Casimir inequalities for a spin-½ Heisenberg strip with four sites per cell

Each cell n ∈ ℤ has spins aₙ, bₙ, cₙ and dₙ of length ½ (ħ = 1), and

H = Σₙ [aₙ·cₙ + aₙ·dₙ + dₙ·cₙ₊₁ + bₙ·aₙ₊₁ + cₙ·bₙ₊₁].

Bound the ground-state energy per cell, e, in exact rationals by adding angular momenta.

Bounds and percentage ranges are rounded outwards (lower ends down, upper ends up). The gap and percentages come from the printed bounds.

Averaged over n, let x = ⟨aₙ·cₙ⟩, y = ⟨aₙ·dₙ + dₙ·cₙ₊₁⟩/2 and z = ⟨bₙ·aₙ₊₁ + cₙ·bₙ₊₁⟩/2, so that e = x + 2y + 2z. A block here is two groups of spins, with one coupling inside each and one between them. The pairs in a group of total length A add up to [A(A + 1) − Σs(s + 1)]/2, and groups of lengths A ≥ B have a scalar product in [−B(A + 1), AB]. A block's lowest level, averaged over its images under the lattice's symmetries, is a linear inequality on the means, and a linear program combines these.

Single bonds give x ≥ −3/4, y ≥ −3/4 and z ≥ −3/4, so e ≥ −3/4 − 3/2 − 3/2 = −15/4 = −3.75.

Blocks of three spins:
- a₁·(c₁ + d₁) ≥ −½×(1 + 1), so x + y ≥ −1 (the last optimum had −3/2).
- d₁·(a₁ + c₂) ≥ −½×(1 + 1), so y ≥ −1/2 (was −3/4).
- b₂·(c₁ + a₃) ≥ −½×(1 + 1), so z ≥ −1/2 (was −3/4).
Then e = (x + y) + y + 2z ≥ −1 − 1/2 − 1 = −5/2 = −2.5. An optimal point is x = −1/2, y = −1/2, z = −1/2.

Blocks of four spins:
- a₂·(b₁ + c₂ + d₂) ≥ −½×(3/2 + 1), so x + y + z ≥ −5/4 (was −3/2).
Then e = (x + y + z) + y + z ≥ −5/4 − 1/2 − 1/2 = −9/4 = −2.25. An optimal point is x = −1/4, y = −1/2, z = −1/2. Such blocks of five or six gain nothing in x, y and z alone.

All two-group blocks of up to six among seven consecutive spins (ordered a₁, b₁, c₁, d₁, a₂, …), with 15 unknowns, give e ≥ −2.2044 from 14 inequalities, a separate certificate that is not printed.

From above, take products of blocks in which two groups at full length are coupled to their least total spin. The projection theorem gives the moments, and a bond between blocks has their product. Periods of 1 and 2 cells were searched.
- Single spins, repeated every cell: point a₁, c₁ up and b₁, d₁ down. Then x = 1/4, y = −1/4 and z = −1/4, so e ≤ −3/4 = −0.75.
- Pairs, repeated every cell: couple b₁ with a₂ to a singlet, so that ⟨b₁·a₂⟩ = −3/4; likewise d₁ with c₂. Then x = 0, y = (0 − 3/4)/2 = −3/8 and z = (−3/4 + 0)/2 = −3/8, so e ≤ −3/2 = −1.5.
- Up to five spins: nothing lower was found.

Numerically, weighted clusters of 13 spins certify e ≥ −2.033 (0.4 s for the best cluster tried), and a matrix-product state of bond dimension 32 certifies e ≤ −1.890 (2 s). The gap between the rational bounds −2.2044 (from all two-group blocks) and −3/2 is 0.704, about 37% of |e| ≈ 1.890. By the numerical bounds, the rational lower bound's own error is 24 to 45% of that gap.

The matrix-product state has x = −0.243, y = −0.412 and z = −0.412 (uncertified). Its excess over −9/4, which includes its own error, is the sum of each inequality's slack times its multiplier:

inequality | slack | multiplier | product
x + y + z ≥ −5/4 | 0.183 | 1 | 0.183
y ≥ −1/2 | 0.088 | 1 | 0.088
z ≥ −1/2 | 0.088 | 1 | 0.088

These products, from the rounded means, add up to 0.359.

With coupling J on the z bonds, e = x + 2y + 2Jz. Leaving out the uncoupled pairs, the inequalities above give:

J | optimal x, y, z | e ≥
0 to 1/2 | −1/2, −1/2, −1/4 | −3/2 − (1/2)J
1/2 to 4 | −1/4, −1/2, −1/2 | −5/4 − J